Temple and Schur bounds for Fe₄ as a butterfly

All 4 sites are Fe³⁺ (s = 5/2). H = Σ J Sᵢ·Sⱼ over 5 bonds (model values, cm⁻¹):
J = 40 on 2–3
J = 30 on 1–4, 2–4
J = 25 on 1–3
J = 9 on 1–2
Bound E(S), the lowest energy of total spin S, and find the ground state's spin.

Bounds are rounded outwards (lower ones down, upper ones up), and the squared elements w and the terms of Schur's sum are rounded up. Errors and differences come from the printed numbers.

With S(…) summing spins, H is H₀ = 9 S₁·S₂ + 30 S(1,2)·S(3,4) plus V = −5 S₁·S₃ + 10 S₂·S₃. If S(1,2) and S(3,4) have spins a and b, H₀ has Kambe's levels ε = −10.5 a(a+1) − 15 b(b+1) + 15 S(S+1) − 78.75. Piece by piece,
  −5 S₁·S₃ ≥ −5×(5/2)×(5/2) = −31.25
  10 S₂·S₃ ≥ −10×(5/2)×(5/2 + 1) = −87.5
So V ≥ −31.25 − 87.5 = −118.75.

By Weyl, a sector's nth level is at least its nth ε − 118.75; ρ is this bound for n = 2. Its first Kambe state has ⟨H⟩ = η ≥ E, where each bond of V adds J × projection factors × the dot product of the groups it joins. V's squared elements w to other states follow from 6j symbols, and only nonzero ones are listed. Temple gives E ≥ η − Σw/(ρ − η) if η < ρ. The Schur complement gives E ≥ L if L < ρ and Σ w/(ε − 118.75 − L) ≤ η − L.

S = 0, 6 multiplets: (a, b) = (5, 5) at ε = −843.75, (4, 4) at −588.75, (3, 3) at −384.75, (2, 2) at −231.75, …
  η = −843.75 − 5×(1/2)×(1/2)×(−30) + 10×(1/2)×(1/2)×(−30) = −881.25, and ρ = −707.5.
  To (4, 4) at −588.75: w = (−5 − 10)²×275/144 < 429.69
  Temple: E ≥ −881.25 − 429.69/173.75 ≥ −883.73.
  Schur: L = −883.69 works, as 429.69/176.19 ≤ 2.4388 ≤ 2.44.

S = 1, 15 multiplets: (a, b) = (5, 5) at ε = −813.75, (4, 5) at −708.75, (5, 4) at −663.75, (4, 4) at −558.75, …
  η = −813.75 − 5×(1/2)×(1/2)×(−29) + 10×(1/2)×(1/2)×(−29) = −850, and ρ = −827.5.
  To (4, 5) at −708.75: w = (−5 − 10)²×3/8 = 84.375
  To (5, 4) at −663.75: w = (−5 + 10)²×3/8 = 9.375
  To (4, 4) at −558.75: w = (−5 − 10)²×11/6 = 412.5
  Temple: E ≥ −850 − 506.25/22.5 ≥ −872.50.
  Schur: L = −855.47 works, as 84.375/27.97 + 9.375/72.97 + 412.5/177.97 ≤ 3.017 + 0.129 + 2.318 = 5.464 ≤ 5.47.

S = 2, 21 multiplets: (a, b) = (5, 5) at ε = −753.75, (4, 5) at −648.75, (5, 4) at −603.75, (3, 5) at −564.75, …
  η = −753.75 − 5×(1/2)×(1/2)×(−27) + 10×(1/2)×(1/2)×(−27) = −787.5, and ρ = −767.5.
  To (4, 5) at −648.75: w = (−5 − 10)²×13/12 = 243.75
  To (5, 4) at −603.75: w = (−5 + 10)²×13/12 < 27.09
  To (4, 4) at −498.75: w = (−5 − 10)²×91/54 < 379.2
  Temple: E ≥ −787.5 − 650.04/20 ≥ −820.01.
  Schur: L = −797.97 works, as 243.75/30.47 + 27.09/75.47 + 379.2/180.47 ≤ 8 + 0.359 + 2.102 = 10.461 ≤ 10.47.

Diagonalization certifies −882.86457 ≤ E(0) ≤ −882.86456. Errors from that upper end, relative to η − E ≈ −881.25 + 882.86456 = 1.61456, with Schur and Ritz keeping the lowest Kambe states exactly:
  Weyl: ≥ −962.5 (4932%)
  Temple: ≥ −883.73 (54%)
  1 state: ≥ −883.69 (51%), ≤ −881.25 (100%)
  2 states: ≥ −882.8694 (0.30%), ≤ −882.846 (1.1%)
  3 states: ≥ −882.86460 (<0.01%), ≤ −882.86441 (<0.01%)
With the true second level, about −618.85, in place of ρ, Temple's formula would give −881.25 − 429.69/262.4 ≈ −882.888, an error of 1.5%.

For other spins Weyl gives E(3) ≥ −782.5 from (5, 5), E(4) ≥ −662.5 from (5, 5), E(5) ≥ −512.5 from (5, 5), and no less for the rest. So S = 0 is lowest, by between −855.47 + 882.86456 = 27.39456 and −850 + 882.86457 = 32.86457 cm⁻¹.